Testing the textbook uncertainty estimate for a quartic potential in three dimensions

(a) A particle in three dimensions has H = −∇² + V with V = r⁴/4 + r³/4 − 2r (ħ²/2m = 1). E₀ is its lowest energy with angular momentum ℓ = 2. The kinetic energy here is at least 9⟨1/r⟩². Let C be the minimum over s > 0 of F = 9/s² + V(s). Prove or refute the claim E₀ ≥ C.
(b) As in (a), with V = r⁴/2 + r³/4 − 2r.
(c) As in (a), with V = 9r⁴ + r³/4 − 2r.

Bounds, including those on C, are rounded outwards (lower ones down, upper ones up). Gaps and percentages come from the rounded numbers as printed.

(a) Writing ψ = r²Yf(r), with Y a spherical harmonic, makes f a radial function in 7 dimensions, with ∇²f = f″ + 6f′/r and weight r⁶.

Jensen's inequality would settle it if V were convex in 1/r, but −2r is concave in it. Here F = s⁴/4 + s³/4 − 2s + 9/s², and
  s²(F − 59/20) = s⁶/4 + s⁵/4 − 2s³ − 59s²/20 + 9 = s(s − 8/5)²(s³/4 + 21s²/20 + 68s/25 + 502/125) + (1469/500)(s − 7/4)² + 51s/25000 + 19/8000 ≥ 0
while F(5/3) = 625/324 + 125/108 − 10/3 + 81/25 = 6061/2025 < 2.994. So C is at most that, and at least 59/20 = 2.95.

For real W(r), integrating ‖f′ + Wf‖² by parts gives H = A†A + U, with A = d/dr + W and U = V + div W − W², where div W = W′ + 6W/r (it is enough to treat f that vanish near r = 0). As A†A ≥ 0, E₀ ≥ inf U, and a number lies under U if the difference can be written with no negative term. With W = ar, U = r⁴/4 + r³/4 − a²r² − 2r + 7a, and inf U is largest near a = 1.22. For W = r,
  div W = 7 and W² = r²
  U = r⁴/4 + r³/4 − r² − 2r + 7
  U − 23/6 = r⁴/4 + r³/4 − r² − 2r + 19/6 = (r − 3/2)²(r²/4 + r + 7/5) + (3/80)(r − 2/3)² ≥ 0
so E₀ ≥ 23/6 > 3.833. That exceeds C, so the claim is true here.

Upper bound. The mean energy of any trial state is at least E₀. The state f = e^(−a²r²/2) has ⟨rⁿ⁺²⟩/⟨rⁿ⟩ = (n + 7)/(2a²) and ⟨r⟩ = 16/(5√π·a), and kinetic energy 7a²/2. So ⟨H⟩ = 7a²/2 + 63/(16a⁴) + 16/(5√π·a³) − 32/(5√π·a), which has a minimum near a = 1.15, and a = 7/6 gives E₀ ≤ 343/72 + 729/343 + 3456/(1715√π) − 192/(35√π) < 4.932.

So 3.833 ≤ E₀ ≤ 4.932, a gap of 17% of the height above the bottom of the well (6.35). Numerically (uncertified) E₀ ≈ 4.8431. On the same scale the lower bound misses it by 16%, and the upper by 1.4%. C ≈ 2.9741 lies below the numerical E₀ by 29% of that scale.

(b) Jensen's inequality would settle it if V were convex in 1/r, but −2r is concave in it. Here F = s⁴/2 + s³/4 − 2s + 9/s², and
  s²(F − 108/25) = s⁶/2 + s⁵/4 − 2s³ − 108s²/25 + 9 = s(s − 29/20)²(s³/2 + 17s²/10 + 3103s/800 + 45393/8000) + (254713/64000)(s − 3/2)² + 31437s/3200000 + 11583/256000 ≥ 0
while F(3/2) = 81/32 + 27/32 − 3 + 4 = 35/8 < 4.38. So C is at most that, and at least 108/25 = 4.32.

With W = ar, U = r⁴/2 + r³/4 − a²r² − 2r + 7a, and inf U is largest near a = 1.50. For W = 3r/2,
  div W = 21/2 and W² = 9r²/4
  U = r⁴/2 + r³/4 − 9r²/4 − 2r + 21/2
  U − 29/5 = r⁴/2 + r³/4 − 9r²/4 − 2r + 47/10 = (1/2)(r² + r/4 − 11/4)² + (15/32)(r − 7/5)² ≥ 0
so E₀ ≥ 29/5 = 5.8. That exceeds C, so the claim is true here.

Upper bound. The state f = e^(−a²r²/2) has ⟨rⁿ⁺²⟩/⟨rⁿ⟩ = (n + 7)/(2a²) and ⟨r⟩ = 16/(5√π·a), and kinetic energy 7a²/2. So ⟨H⟩ = 7a²/2 + 63/(8a⁴) + 16/(5√π·a³) − 32/(5√π·a), which has a minimum near a = 1.28, and a = 5/4 gives E₀ ≤ 175/32 + 2016/625 + 1024/(625√π) − 128/(25√π) < 6.74.

So 5.80 ≤ E₀ ≤ 6.74, a gap of 12% of the height above the bottom of the well (7.90). Numerically (uncertified) E₀ ≈ 6.613. On the same scale the lower bound misses it by 10%, and the upper by 1.6%. C ≈ 4.352 lies below the numerical E₀ by 29% of that scale.

(c) Jensen's inequality would settle it if V were convex in 1/r, but −2r is concave in it. Here F = 9s⁴ + s³/4 − 2s + 9/s², and
  s²(F − 61/4) = 9s⁶ + s⁵/4 − 2s³ − 61s²/4 + 9 = (s − 9/10)²(9s⁴ + 329s³/20 + 558s²/25 + 2000s/81 + 100/9) + 25943s³/162000 + 31s²/7500 ≥ 0
while F(7/8) = 21609/4096 + 343/2048 − 7/4 + 576/49 < 15.45. So C is at most that, and at least 61/4 = 15.25.

With W = ar, U = 9r⁴ + r³/4 − a²r² − 2r + 7a, and inf U is largest near a = 3.92. For W = 4r,
  div W = 28 and W² = 16r²
  U = 9r⁴ + r³/4 − 16r² − 2r + 28
  U − 19 = 9r⁴ + r³/4 − 16r² − 2r + 9 = r(r − 1)²(9r + 73/4) + (23/2)(r − 81/92)² + 63/736 ≥ 0
so E₀ ≥ 19. That exceeds C, so the claim is true here.

Upper bound. The state f = e^(−a²r²/2) has ⟨rⁿ⁺²⟩/⟨rⁿ⟩ = (n + 7)/(2a²) and ⟨r⟩ = 16/(5√π·a), and kinetic energy 7a²/2. So ⟨H⟩ = 7a²/2 + 567/(4a⁴) + 16/(5√π·a³) − 32/(5√π·a), which has a minimum near a = 2.07, and a = 21/10 gives E₀ ≤ 3087/200 + 2500/343 + 3200/(9261√π) − 64/(21√π) < 21.20.

So 19.00 ≤ E₀ ≤ 21.20, a gap of 10% of the height above the bottom of the well (21.6). Numerically (uncertified) E₀ ≈ 20.992. On the same scale the lower bound misses it by 9.2%, and the upper by 0.96%. C ≈ 15.398 lies below the numerical E₀ by 26% of that scale.